H in a slab of width 16 and in a magnetic field of 0.1, m = −1: a moment bootstrap for the energy, and which identities to add

An electron moves at distance r from a nucleus of charge 1 fixed at the origin. A magnetic field of strength 0.1 is parallel to z. In the symmetric gauge, and with spin left out, it adds 0.1²/8 times the squared distance from the axis, and 0.1/2 times the angular momentum about it. A hard wall confines it to −8 ≤ z ≤ 8. E is the lowest level with angular momentum −1 about the z axis. In atomic units
  H = −∇²/2 + V, with V = −1/r + (r² − z²)/800 − 1/20.
A large variational calculation gives E ≈ −0.149969 (computed). The task is to prove a lower bound without a basis set.

The configurations are |z| ≤ r with −8 ≤ z ≤ 8. The lowest state is unique and has no nodes beyond those that its symmetry forces, so it is χ times a function of r and z that is even in z, where χ = x − iy. As ∇²χ = 0, ∇²(χf) = χΔf, where Δf = ∇²f + 2∇χ·∇f/χ. Then
  |∇r|² = 1, |∇z|² = 1, ∇r·∇z = z/r, Δr = 4/r, Δz = 0.

Let ψ be the lowest state, ⟨X⟩ the mean of X with weight |ψ|², and g = ∇ ln(ψ/χ). For any function f, ⟨f(H − E)⟩ = 0, which after integrating by parts reads
  ⟨f|g|²/2 + f(V − E) − Δf/4⟩ = 0.
For any vector field Y, integrating by parts gives
  ⟨Y·g + div Y/2⟩ = 0,
where div includes the weight |χ|², so that div(h∇v) = ∇h·∇v + hΔv. Here Y and ∇f must stay bounded near the charges, have no jumps, and grow at most like a power, so that no boundary term is left. The bootstrap keeps a few of these identities, forgets that they come from a wave function, and allows any probability distribution of the configuration and of g that satisfies them. The bound is the lowest energy of any allowed distribution. An identity that this distribution already satisfies can't improve it alone. One that it violates may not either, if other distributions tie with it. To prove a bound, add the identities with multipliers, so that f and Y become sums. Completing the square in g gives
  ⟨f(V − E) − Δf/4 + div Y/2 − |Y|²/(2f)⟩ ≤ 0, provided that f ≥ 0.
So if the function in these brackets is nowhere negative with E₀ in place of E, then (E − E₀)⟨f⟩ ≥ 0, and E ≥ E₀. “Proved” means that this was verified rigorously for all configurations by Bernstein subdivision. Proved bounds are rounded down, and the gaps and their percentages come from the bounds and E as printed. Limits are for ε → 0⁺, and a vanishing probability can still add to a mean that is large there. The distributions are rounded, so they meet even the kept identities only to within about 3% of their terms.

Each round scans a list of 16 simple identities for single additions, taking each f with its matching Y. It also looks for groups, by adding all the identities up to some degree and, if they gain, dropping the least useful in turn. It sets aside additions that gain too little, are numerically doubtful, or would bring more than 6 new identities or 17 in all. Of the rest it keeps the one with the largest estimate of ln(old gap/new gap)/(n + 1), even if another has a better bound. Here n is the number of identities added, and the gap is to the computed E. Any other additions shown are picked afterwards, and only if their bounds are worse and don't nearly tie. The tests on the distributions also come afterwards, and play no part in the choice.

Start with (1) and (2):
  (1) f = 1: ⟨|g|²⟩/2 − ⟨1/r⟩ + ⟨r² − z²⟩/800 − 1/20 − E = 0.
  (2) Y = ∇r: ⟨∇r·g⟩ + 2⟨1/r⟩ = 0.
With f = 1 and Y = 0.5∇r, E ≥ −0.175 is proved, which leaves a gap of 0.025 to the computed E.
The allowed distribution with the lowest energy is about this one (computed), which no wave function has:
  probability 0.63 at r = 5, z = 5 (along +z), with g = −0.5∇r
  probability 0.37 at r = 3, z = 3 (along +z), with g = −0.5∇r

Round 1. Some of the candidate identities, tested on this distribution with E = −0.175:
  (3) Y = r∇r: ⟨r∇r·g⟩ + 5/2 = 0.
    Here the left side is −2.13 + 2.50 ≈ 0.37.
  (4) Y = z∇z: ⟨z∇z·g⟩ + 1/2 = 0.
    Here the left side is −2.13 + 0.50 ≈ −1.63.
  (5) f = z²: ⟨z²|g|²⟩/2 − 1/2 − ⟨z²/r⟩ + ⟨z²(r² − z²)⟩/800 − ⟨z²⟩/20 − E⟨z²⟩ = 0.
    Here the left side is 2.39 − 0.50 − 4.26 + 0 − 0.95 + 3.34 ≈ 0.02.
  (6) Y = z²∇r: ⟨z²∇r·g⟩ + 3⟨z²/r⟩ = 0.
    Here the left side is −9.5 + 12.8 ≈ 3.3.
  (7) f = r: ⟨r|g|²⟩/2 − ⟨1/r⟩ − 1 + ⟨r(r² − z²)⟩/800 − ⟨r⟩/20 − E⟨r⟩ = 0.
    Here the left side is 0.53 − 0.25 − 1.00 + 0 − 0.21 + 0.75 ≈ −0.18.
Adding identities to those kept so far would give (computed):
  (3): no gain (meaning under about 1% of what is left to gain)
  (3) and (4): E ≥ −0.1553
  (5) and (6): E ≥ −0.1627
  (4): E ≥ −0.1619
  (3) and (7): no gain
Keep (3) and (4). With f = 1 and Y = (0.5 + 0.017r)∇r − 0.0131z∇z, E ≥ −0.1554 is proved, which leaves a gap of 0.0054.
The allowed distribution with the lowest energy is about this one (computed), which no wave function has:
  probability 0.88 at r = 3.96, z = 0 (at 90° to +z), with g = −0.567∇r
  probability 0.12 at r = 8, z = 8 (at the wall, along +z), with g = −0.636∇r + 0.1∇z
  probability 0.046ε at r = ε, z = 0 (at the origin, at 90° to +z), with g = −0.5∇r

Round 2. Some of the candidate identities, tested on this distribution with E = −0.1554:
  (8) Y = rz∇z: ⟨rz∇z·g⟩ + ⟨r⟩/2 + ⟨z²/r⟩/2 = 0.
    Here the left side is −4.12 + 2.22 + 0.48 ≈ −1.42.
  (9) f = r²: ⟨r²|g|²⟩/2 − 5/2 − ⟨r⟩ + ⟨r²(r² − z²)⟩/800 − ⟨r²⟩/20 − E⟨r²⟩ = 0.
    Here the left side is 3.32 − 2.50 − 4.44 + 0.27 − 1.07 + 3.34 ≈ −1.08.
  (10) Y = r²∇r: ⟨r²∇r·g⟩ + 3⟨r⟩ = 0.
    Here the left side is −11.9 + 13.3 ≈ 1.4.
  (6) as above.
    Here the left side is −4.12 + 2.88 ≈ −1.24.
  (7) as above.
    Here the left side is 0.70 − 0.28 − 1.00 + 0.07 − 0.22 + 0.69 ≈ −0.04.
Adding identities to those kept so far would give (computed):
  (8), (9) and (10): E ≥ −0.1509
  (6): E ≥ −0.1545
  (7): no gain
Keep (8), (9) and (10). Leaving one of them out would give, for example (computed):
  (8) and (9) alone: E ≥ −0.1543
  (9) and (10) alone: E ≥ −0.1545
With f = 1 + 0.00164r² and Y = (0.5 + 0.01208r + 0.0027r²)∇r + (−0.00273z − 0.0021rz)∇z, E ≥ −0.15096 is proved, which leaves a gap of 0.00099.
One more round was tried, but did not end in a better proved bound.

With 7 identities, the gap is 4.0% of the first one.